Lowest energy at 3/2 flux quanta per cell in an oblique lattice with plane group p2

A spinless charge in the infinite plane has H = (−i∇ − A)² + V, with

V = −0.1 C₁ − 0.1 C₂
C₁ = cos y
C₂ = cos(x − y)

The coordinates are the phases bᵢ·r of the cell's reciprocal basis, so ∇² = ∂x² + 0.5∂x∂y + 1.25∂y², with energies in units of ħ²b₁²/2m. Reciprocal vectors G = (h, j) have integer entries, and |G|² = h² + 0.5hj + 1.25j². Lengths are in units of 1/b₁. The field B = curl A is uniform, and B times the cell's area is 2π × 3/2. Bound the bottom E₀ of the spectrum.

Bounds are rounded outwards (lower ones down, upper ones up) unless marked ≈, and the factors exp(−X/2) and √(1 − exp(−X)) below are rounded up. Percentages come from the printed numbers.

The cell's area is 4π²/√1.1875, so B ≈ 0.2601526, and without V the Landau levels are (2n + 1)B. Term by term, V ≥ v = −(0.1×1 + 0.1×1) = −0.2. Hence E₀ ≥ B + v ≥ 0.0601. By the diamagnetic inequality, E₀ is also at least its value with no field, which plane waves put above −0.0069. To mix the two, let K = (−i∇ − A)² ≥ B and write H = 0.8K + (0.2K + V). The bracket is at least the bottom of −0.2∇² + V, which plane waves put above −0.0337. So E₀ ≥ 0.8B − 0.0337 ≥ 0.1744, better than either.

Let P project on the lowest Landau level. It turns a wave exp(iG·r) into exp(−X/2) times a unitary, with X = |G|²/2B. These are the waves of V and V²:

wave | G² | sum of coefficients' sizes ≤ | X | exp(−X/2) ≤
C₁ | 1.25 | 1 | 2.402 | 0.301
C₂ | 1.75 | 1 | 3.36 | 0.187
C₃ = cos x | 1 | 1 | 1.92 | 0.383
C₄ = cos(x − 2y) | 5 | 1 | 9.61 | 0.009
C₅ = cos 2y | 5 | 1 | 9.61 | 0.009
C₆ = cos(2x − 2y) | 7 | 1 | 13.5 | 0.002

So ‖PVP‖ ≤ 0.1×0.301 + 0.1×0.187 = 0.0488. Each wave leaks out of the level with amplitude √(1 − exp(−X)), so the squared coupling to higher levels is at most (0.1×0.954 + 0.1×0.983)² ≤ 0.0376. It's also at most ‖PV²P‖, and
V² = 0.01 + 0.01 C₃ + 0.01 C₄ + 0.005 C₅ + 0.005 C₆
makes that at most 0.01 + 0.01×0.383 + 0.01×0.009 + 0.005×0.009 + 0.005×0.002 ≤ 0.0140. The two blocks of H are at least B − 0.0488 ≥ 0.21135 and 3B + v ≥ 0.58045. The 2×2 matrix with that diagonal and squared coupling 0.014 gives E₀ ≥ 0.1766, the best so far. From above, the level's Gaussian state damps each wave by exp(−X). Centred at (0, 0)π, where C₁ ≈ 1.00 and C₂ ≈ 1.00, it gives E₀ ≤ 0.2477.

The unitaries for (1, 0) and (0, 1) commute up to exp(±2πi × 2/3), so they reduce to 3×3 clock and shift matrices, times phases exp(iθ₁) and exp(iθ₂). Now let P keep N levels. At each θ, Ritz's method gives an upper bound. Any E < (2N + 1)B + v is a lower one if no eigenvalue falls below it on subtracting [PV²P − (PVP)²]/[(2N + 1)B + v − E] (Schur). The best state's energy is stationary in θ, so a grid of half-spacing δ misses it by at most ½Σ|V(G)|(|h| + |j|)²δ² ≈ 0.250δ², an allowance that the lower bounds include.

N | (2N + 1)B + v | E₀ ≥ | E₀ ≤ | width/(B − E₀) | allowance for θ | time
1 | 0.58 | 0.2027 | 0.2258 | 57% | 9.4×10⁻⁵ | 0.5 s
2 | 1.10 | 0.2160 | 0.2255 | 24% | 9.4×10⁻⁵ | 0.6 s
4 | 2.14 | 0.2194 | 0.2216 | 5.5% | 1.0×10⁻⁵ | 0.9 s
8 | 4.22 | 0.219936 | 0.220006 | 0.17% | 1.0×10⁻⁵ | 1.2 s
20 | 10.47 | 0.219941 | 0.219953 | 0.030% | 1.0×10⁻⁵ | 3.3 s

So 0.219941 ≤ E₀ ≤ 0.219953, and the lattice lowers the energy by between 0.040199 and 0.040212. The lowest level's upper bound alone finds 85% of the proved 0.040199. At other fields:

flux quanta | B | E₀ | B − E₀
0 | 0 | [−0.0069, −0.0068] | [0.0068, 0.0069]
1 | 0.17344 | [0.1432, 0.1434] | [0.0300, 0.0303]
3/2 | 0.2601526 | [0.219941, 0.219953] | [0.040199, 0.040212]
4 | 0.69374 | [0.6072, 0.6074] | [0.0863, 0.0866]